Two-electron density-matrix bounds for H₂CP⁻ with C–H at 2.2 Å, (12e, 10o)

The model geometry is planar C2v, with these bond lengths in Å: C–P 1.68; each C–H 1.12. Angle: H1–C–H2 110°. From there C–H1 and C–H2 are set to 2.2 Å, the pieces moving rigidly. H is the Coulomb Hamiltonian of 12 electrons in the 10 natural orbitals of a ¹A₁ CASSCF/cc-pVDZ solution, with 6 inner orbitals (4 a₁, 1 b₁, 1 b₂) kept full. This finite model is defined by its integrals in double precision, and its lower bounds say nothing about the continuum.

Orbitals (C2v labels; main atomic weights):
1 (a₁): mainly s; P 3s 81%
2 (a₁): σ(C–P); C 2s 57%, P 3p 37%
3 (a₁): σ(C–P, C–H); C 2p 53%, H 1s 19%
4 (b₂): mixed; P 3p 60%, C 2p 37%
5 (b₁): π(C–P); P 3p 58%, C 2p 41%
6 (b₂): nonbonding; H 1s 89%, P 3p 8%
7 (a₁): σ*(C–H); H 1s 78%, C 2p 9%
8 (b₂): σ*(C–H); C 2p 60%, P 3p 32%
9 (b₁): π*(C–P); C 2p 59%, P 3p 41%
10 (a₁): σ*(C–P); P 3p 41%, C 2p 29%

The determinant Φ with occupations |2222220000⟩ lies at −379.3741 hartree. E is H's lowest singlet eigenvalue, in millihartree (mEh) from there, and −E will be called the correlation energy. How closely does each positivity condition bound E, and what does it forbid?

Energy bounds are rounded outwards (lower ones down, upper ones up). The gaps and percentages that follow come from the printed numbers, and are rounded down where marked ≥.

⟨H⟩ is linear in the one- and two-electron density matrices (the moments), so its minimum under conditions that every state obeys is a lower bound, here certified in interval arithmetic. The minimizing moments are called the optimum. With annihilators a, occupations n = a†a and their total N, ⟨B†B⟩ ≥ 0 for any linear combination B of monomials aa (D), a†a† (Q) or a†a (G). For aaa (T1) or a†aa (T2), the three-electron terms cancel in ⟨B†B + BB†⟩ ≥ 0. The moments are spin-invariant, and obey the sum rules ⟨X(N − 12)⟩ = ⟨XS_z⟩ = 0 for X = 1 or a†a. So the 12 electrons form 21 singlet and 45 triplet pairs, and the 8 holes 10 and 18. The 821 distinct moments fill blocks of these sizes.
operators | A₁ | A₂ | B₁ | B₂
D, Q, spin 0 | 24 | 6 | 10 | 15
D, Q, spin 1 | 14 | 6 | 10 | 15
G, spin 0 | 38 | 12 | 20 | 30
G, spin 1 | 38 | 12 | 20 | 30
T1, spin 1/2 | 105 | 60 | 70 | 95
T1, spin 3/2 | 30 | 30 | 26 | 34
T2, spin 1/2 | 320 | 180 | 212 | 288
T2, spin 3/2 | 135 | 90 | 96 | 129

H couples Φ by V = 171 mEh to a function with occupations |2222202000⟩ that lies Δ = 138 above it, so those two alone reach about Δ/2 − √(V² + Δ²/4) = −115. Full CI (3,644 ¹A₁ functions) gives a state Ψ with the leading weights |2222220000⟩ 0.594, |2222202000⟩ 0.263, |2212211100⟩ 0.027, |2222020020⟩ 0.015, |2221120110⟩ 0.015, |2220220200⟩ 0.0097 and occupations 1.994, 1.971, 1.935, 1.925, 1.906, 1.381, 0.636, 0.113, 0.103, 0.036. With such a weight, Φ may lie well above the Hartree–Fock determinant, which would make relative gaps look smaller. Ψ proves E ≤ −253.92 and is numerically exact, so a lower bound's gap to that is its own slack. Among cheaper upper bounds, CISD (104 functions) gives −206, CISDT (487 functions) gives −214 and CISDTQ (1,457 functions) gives −248.5.

In the ladder, Pauli caps each spin orbital at one electron. An eigenvalue is the least value of a condition's mean square over B with coefficients of norm 1, and the last column has those below −10⁻⁵ of the next two conditions, at each optimum.
conditions | E ≥ | gap | gap over −E | seconds | eigenvalues
D | −8810 | 8556.08 | 3370% | 0.4 | Q −4.7, G −29
D+Pauli | −6183 | 5929.08 | 2335% | 0.6 | Q −1.0, G −8.1
DQ | −1515 | 1261.08 | 497% | 0.6 | G −2.7, T1 −0.50
DG | −343.8 | 89.88 | 35% | 0.8 | Q −0.19, T1 −0.18
DQG | −290.7 | 36.78 | 14% | 0.9 | T1 −0.027, T2 −0.046
DQG+T1 | −275.3 | 21.38 | 8.4% | 2.0 | T2 −0.013
DQG+T2 | −256.84 | 2.92 | 1.1% | 12 | T1 −0.00069
DQG+T1+T2 | −256.80 | 2.88 | 1.1% | 8.9 | –

D alone lets orbital 1 [mainly s] hold 5.30 electrons, and Pauli closes 31% of the D gap.

The D+Pauli optimum violates Q, for example on orbital 2 [σ(C–P)]. For B = a†₂↑a†₂↓, B†B = (1−n₂↑)(1−n₂↓) = 1 − n₂↑ − n₂↓ + n₂↑n₂↓ has the mean 0.006 in Ψ, but −0.982 in that optimum. In all, Q closes 79% of the D+Pauli gap. Imposing this inequality alone gives E ≥ −6146, or 0.8% of the gain from Q.

The DQ optimum violates G, for example on orbitals 5 [π(C–P)] and 9 [π*(C–P)]. For B = a†₅↑a₉↑, B†B = (1−n₅↑)n₉↑ = n₉↑ − n₅↑n₉↑ has the mean 0.044 in Ψ, but −0.831 in that optimum. In all, G closes 97% of the DQ gap. Imposing this inequality alone gives E ≥ −1502, or 1.1% of the gain from G. All of G on these 2 orbitals gives E ≥ −1493, or 1.8% of that gain.

The DG optimum violates Q, for example on orbitals 3 [σ(C–P, C–H)] and 7 [σ*(C–H)]. Take B₁ = a†₃↑a†₇↓ and B₂ = a†₃↑a†₃↓.
rounded mean of | Ψ | DG
B₁†B₁ = (1−n₃↑)(1−n₇↓) = 1 − n₃↑ − n₇↓ + n₃↑n₇↓ | 0.021 | 0.011
B₂†B₂ = (1−n₃↑)(1−n₃↓) = 1 − n₃↑ − n₃↓ + n₃↑n₃↓ | 0.007 | 0.010
B₁†B₂ = −(1 − n₃↑)a†₃↓a₇↓ | 0.002 | 0.046
In the last column the cross term's size exceeds the Cauchy–Schwarz limit √(0.011×0.010) = 0.010. For B = B₁ − B₂, ⟨B†B⟩ = 0.011 + 0.010 − 2×0.046 = −0.071, against 0.024 in Ψ. In all, Q closes 59% of the DG gap. Imposing this 2×2 block alone gives E ≥ −342.7, or 2.1% of the gain from Q. All of Q on these 2 orbitals gives E ≥ −342.2, or 3.0% of that gain.

The DQG optimum violates T1, for example on orbitals 3 [σ(C–P, C–H)], 6 [nonbonding] and 7 [σ*(C–H)]. Take B₁ = a₆↑a₃↓a₃↑ and B₂ = a₇↓a₇↑a₆↑ (braces are anticommutators).
rounded mean of | Ψ | DQG
{B₁†, B₁} = n₃↑n₃↓n₆↑ + (1−n₃↑)(1−n₃↓)(1−n₆↑) = 1 − n₃↑ − n₃↓ − n₆↑ + n₃↑n₃↓ + n₃↑n₆↑ + n₃↓n₆↑ | 0.656 | 0.675
{B₂†, B₂} = n₆↑n₇↑n₇↓ + (1−n₆↑)(1−n₇↑)(1−n₇↓) | 0.007 | 0.001
{B₁†, B₂} = [n₆↑ + (1−n₆↑)]a†₃↑a†₃↓a₇↓a₇↑ = a†₃↑a†₃↓a₇↓a₇↑ | −0.043 | −0.092
In the last column the cross term's size exceeds the Cauchy–Schwarz limit √(0.675×0.001) = 0.026. For B = B₁ + 5B₂, ⟨B†B + BB†⟩ = 0.675 + 25×0.001 − 10×0.092 = −0.220, against 0.401 in Ψ. In all, T1 closes 42% of the DQG gap. Imposing this 2×2 block alone gives E ≥ −290.5, or 1.3% of the gain from T1. All of T1 on these 3 orbitals gives E ≥ −290.5, or 1.3% of that gain.

The DQG optimum violates T2, for example on orbitals 4 [mixed] and 7, 8 [σ*(C–H)]. For B = a†₇↓a₈↑a₄↑, {B†, B} = n₄↑(1−n₇↓)n₈↑ + (1−n₄↑)n₇↓(1−n₈↑) = n₇↓ − n₄↑n₇↓ + n₄↑n₈↑ − n₇↓n₈↑ has the mean 0.010 in Ψ, but −0.019 in that optimum. In all, T2 closes 92% of the DQG gap. Imposing this inequality alone gives E ≥ −290.3, or 1.2% of the gain from T2. All of T2 on these 3 orbitals gives E ≥ −290.2, or 1.5% of that gain.

The DQG+T1 optimum violates T2, for example on orbitals 2 [σ(C–P)], 7 [σ*(C–H)] and 10 [σ*(C–P)]. Take B₁ = a†₂↓a₇↑a₂↑ and B₂ = a†₂↓a₁₀↑a₂↑.
rounded mean of | Ψ | DQG+T1
{B₁†, B₁} = n₂↑(1−n₂↓)n₇↑ + (1−n₂↑)n₂↓(1−n₇↑) = n₂↓ − n₂↑n₂↓ + n₂↑n₇↑ − n₂↓n₇↑ | 0.0061 | 0.0026
{B₂†, B₂} = n₂↑(1−n₂↓)n₁₀↑ + (1−n₂↑)n₂↓(1−n₁₀↑) | 0.0051 | 0.0007
{B₁†, B₂} = [n₂↑(1−n₂↓) − (1−n₂↑)n₂↓]a†₇↑a₁₀↑ = (n₂↑ − n₂↓)a†₇↑a₁₀↑ | −0.0020 | −0.0027
In the last column the cross term's size exceeds the Cauchy–Schwarz limit √(0.0026×0.0007) = 0.0013. For B = B₁ + B₂, ⟨B†B + BB†⟩ = 0.0026 + 0.0007 − 2×0.0027 = −0.0021, against 0.0072 in Ψ. In all, T2 closes 87% of the DQG+T1 gap. Imposing this 2×2 block alone gains next to nothing. All of T2 on these 3 orbitals gains next to nothing.

The optima's moments, here and above, are uncertified. In this selection, n with no arrow counts both spins, and S is an orbital's spin.
rounded mean of | Ψ | DQG+T1+T2 | DQG+T1 | DQG | DQ
n₁ | 1.994 | 1.994 | 1.989 | 1.988 | 1.766
n₂ | 1.971 | 1.969 | 1.963 | 1.947 | 1.132
n₃ | 1.935 | 1.931 | 1.910 | 1.900 | 1.177
n₄ | 1.925 | 1.917 | 1.903 | 1.893 | 1.143
n₅ | 1.906 | 1.899 | 1.885 | 1.876 | 1.071
n₆ | 1.381 | 1.382 | 1.399 | 1.441 | 1.487
n₇ | 0.636 | 0.637 | 0.634 | 0.611 | 1.264
n₈ | 0.113 | 0.122 | 0.137 | 0.149 | 1.012
n₉ | 0.103 | 0.112 | 0.137 | 0.151 | 1.029
n₁₀ | 0.036 | 0.037 | 0.044 | 0.045 | 0.920
a†₇↑a†₇↓a₆↓a₆↑ | −0.434 | −0.427 | −0.412 | −0.398 | 0.006
a†₉↑a†₉↓a₅↓a₅↑ | −0.148 | −0.151 | −0.165 | −0.163 | −0.325
a†₈↑a†₈↓a₄↓a₄↑ | −0.118 | −0.120 | −0.129 | −0.132 | −0.219
S₅·S₉ | −0.023 | −0.021 | −0.024 | −0.020 | 0.947
S₄·S₈ | −0.020 | −0.019 | −0.020 | −0.015 | 0.647

So −256.80 ≤ E ≤ −253.92. CISD provably holds at least 206/290.7 ≥ 70.8% of the correlation energy by DQG, and 206/256.80 ≥ 80.2% by DQG+T1+T2.